Ground-state positivity for the XXZ model on an open chain of three sites

Each site has a spin ½ with Pauli matrices X, Y, Z, and a string is a product of these. Without a trial state, bound ⟨O⟩ from below in every ground state, for
  (a) H = 4X₁X₂ + 4Y₁Y₂ + 4X₂X₃ + 4Y₂Y₃ + 3Z₁Z₂ + 3Z₂Z₃
    O = −X₁X₂
  (b) H = −4X₁X₂ − 4Y₁Y₂ − 4X₂X₃ − 4Y₂Y₃ + Z₁Z₂ + Z₂Z₃
    O = −Z₁Z₂

Lower bounds are rounded down. Percentages come from the rounded numbers as printed.

(a) No operator A can lower a ground state's energy E₀, so ⟨A†[H, A]⟩ = ⟨A†(H − E₀)A⟩ ≥ 0. Write Re for the Hermitian part. A commutator with H has mean 0 in any eigenstate. Take
  A₁ = 3Y₂ + 2iX₁Z₂ + 9Y₁ − 2iZ₂X₃ − 3iZ₁X₂ + iX₂Z₃
    [H, A₁] = −30iX₁Z₂ + 12Y₂ + 54iZ₁X₂ − 36Y₁ + 16Y₁X₂X₃ + 8Y₁Z₂Z₃ + 24iZ₂X₃ + 20Y₃ − 16X₁X₂Y₃ − 18iX₂Z₃ − 24Z₁Z₂Y₃ + 12Z₁Y₂Z₃
    Re(A₁†[H, A₁]) = −576 − 528X₁X₂ − 204Z₁Z₂ + 172X₁X₃ + 158Y₁Y₂ + 76X₂X₃ + 16Y₂Y₃ + 308Y₁Y₃ − 46Z₂Z₃ + 208Z₁Z₃
  A₂ = 4Z₂Z₃ − iY₁X₂Z₃ − 2Y₂Y₃ − X₂X₃ + 2Z₁Z₃
    [H, A₂] = −16iX₁Y₂Z₃ + 8Z₁Z₃ − 16iX₁Z₂Y₃ + 16iY₁X₂Z₃ − 8Z₂Z₃ − 8Y₁Y₃ − 4iZ₁X₂Y₃ + 10iZ₁Y₂X₃ + 6Y₁Y₂ + 8iY₁Z₂X₃
    Re(A₂†[H, A₂]) = −32 − 72X₁X₂ + 50Z₁Z₂ − 76X₁X₃ − 32Y₁Y₂ − 60Y₁Y₃ − 32X₂X₃ − 6Z₂Z₃ − 36Y₂Y₃ − 24Z₁Z₃
  i[H, X₁Z₂Y₃]/2 = 4Y₂Y₃ − 4X₁X₂ − 3Y₁Y₃ + 3X₁X₃, whose mean is 0
  i[H, X₁Y₂Z₃]/2 = −4Z₂Z₃ + 4Z₁Z₃ − 4X₁X₃ + 3X₁X₂, whose mean is 0
Let W = Re(A₁†[H, A₁]) + 4Re(A₂†[H, A₂]) + 23(i[H, X₁Z₂Y₃]/2) − 17(i[H, X₁Y₂Z₃]/2), and compare it with O term by term:
operator | coefficient in W | in 959·O
X₁X₂ | −528 + 4·(−72) + 23·(−4) − 17·3 = −959 | −959
Z₁Z₂ | −204 + 4·50 = −4 | 0
X₁X₃ | 172 + 4·(−76) + 23·3 − 17·(−4) = 5 | 0
Y₁Y₂ | 158 + 4·(−32) = 30 | 0
X₂X₃ | 76 + 4·(−32) = −52 | 0
Y₂Y₃ | 16 + 4·(−36) + 23·4 = −36 | 0
Y₁Y₃ | 308 + 4·(−60) + 23·(−3) = −1 | 0
Z₂Z₃ | −46 + 4·(−6) − 17·(−4) = −2 | 0
Z₁Z₃ | 208 + 4·(−24) − 17·4 = 44 | 0
1 | −576 + 4·(−32) = −704 | 0
So 959·O = W + 704 + 4Z₁Z₂ − 5X₁X₃ − 30Y₁Y₂ + 52X₂X₃ + 36Y₂Y₃ + Y₁Y₃ + 2Z₂Z₃ − 44Z₁Z₃. As ⟨W⟩ ≥ 0 and no string's mean exceeds 1 in size, ⟨O⟩ ≥ (704 − 4 − 5 − 30 − 52 − 36 − 1 − 2 − 44)/959 = 530/959 ≥ 0.5526.

Numerically (uncertified) the least mean is 0.683, of which the bound proves 81%.

(b) Take
  A₁ = 3Y₂ + iZ₁X₂ + 9iX₁Z₂ + 8Y₁ − 8iZ₂X₃ − 8Y₃ + 2iX₂Z₃
    [H, A₁] = −40iX₁Z₂ − 26Y₁ − 14Y₂ − 70iZ₁X₂ − 8X₁Y₂X₃ + 72X₁X₂Y₃ − 64Y₁X₂X₃ − 8iZ₂X₃ + 58iX₂Z₃ − 8Z₁Z₂Y₃ − 6Z₁Y₂Z₃ − 16Y₁Z₂Z₃
    Re(A₁†[H, A₁]) = −500 + 192X₁X₂ − 316Y₁Y₂ − 726Z₁Z₂ + 144X₁X₃ + 96Y₁Y₃ − 64X₂X₃ + 76Z₂Z₃ + 288Y₂Y₃ − 180Z₁Z₃
  A₂ = X₁X₃ − iY₁Z₂X₃ − Z₂Z₃
    [H, A₂] = −8X₂X₃ + 8iZ₁Y₂X₃ + 8iY₁X₂Z₃ + 8Y₁Y₂ + 2iY₁Z₂X₃ − 2X₁X₃ + 2iX₁Z₂Y₃ + 2Y₁Y₃
    Re(A₂†[H, A₂]) = −4 − 16X₁X₂ + 24Y₁Y₂ − 16Y₂Y₃ + 8X₂X₃ − 4Z₁Z₂ + 2Y₁Y₃ − 4Z₂Z₃ − 4Z₁Z₃ − 2X₁X₃
  i[H, Z₁Y₂X₃]/2 = 4X₁X₃ + 4Z₁Z₂ − 4Z₁Z₃ + X₂X₃, whose mean is 0
  i[H, Z₁X₂Y₃]/2 = −4Y₁Y₃ + 4Z₁Z₃ − 4Z₁Z₂ − Y₂Y₃, whose mean is 0
Let W = Re(A₁†[H, A₁]) + 13Re(A₂†[H, A₂]) − 29(i[H, Z₁Y₂X₃]/2) + 29(i[H, Z₁X₂Y₃]/2):
operator | in W | in 1010·O
Z₁Z₂ | −726 + 13·(−4) − 29·4 + 29·(−4) = −1010 | −1010
X₁X₂ | 192 + 13·(−16) = −16 | 0
Y₁Y₂ | −316 + 13·24 = −4 | 0
X₁X₃ | 144 + 13·(−2) − 29·4 = 2 | 0
Y₁Y₃ | 96 + 13·2 + 29·(−4) = 6 | 0
X₂X₃ | −64 + 13·8 − 29 = 11 | 0
Z₂Z₃ | 76 + 13·(−4) = 24 | 0
Y₂Y₃ | 288 + 13·(−16) + 29·(−1) = 51 | 0
Z₁Z₃ | −180 + 13·(−4) − 29·(−4) + 29·4 = 0 | 0
1 | −500 + 13·(−4) = −552 | 0
So 1010·O = W + 552 + 16X₁X₂ + 4Y₁Y₂ − 2X₁X₃ − 6Y₁Y₃ − 11X₂X₃ − 24Z₂Z₃ − 51Y₂Y₃. Thus ⟨O⟩ ≥ (552 − 16 − 4 − 2 − 6 − 11 − 24 − 51)/1010 = 219/505 ≥ 0.4336.

Numerically the least mean is 0.544, of which the bound proves 80%.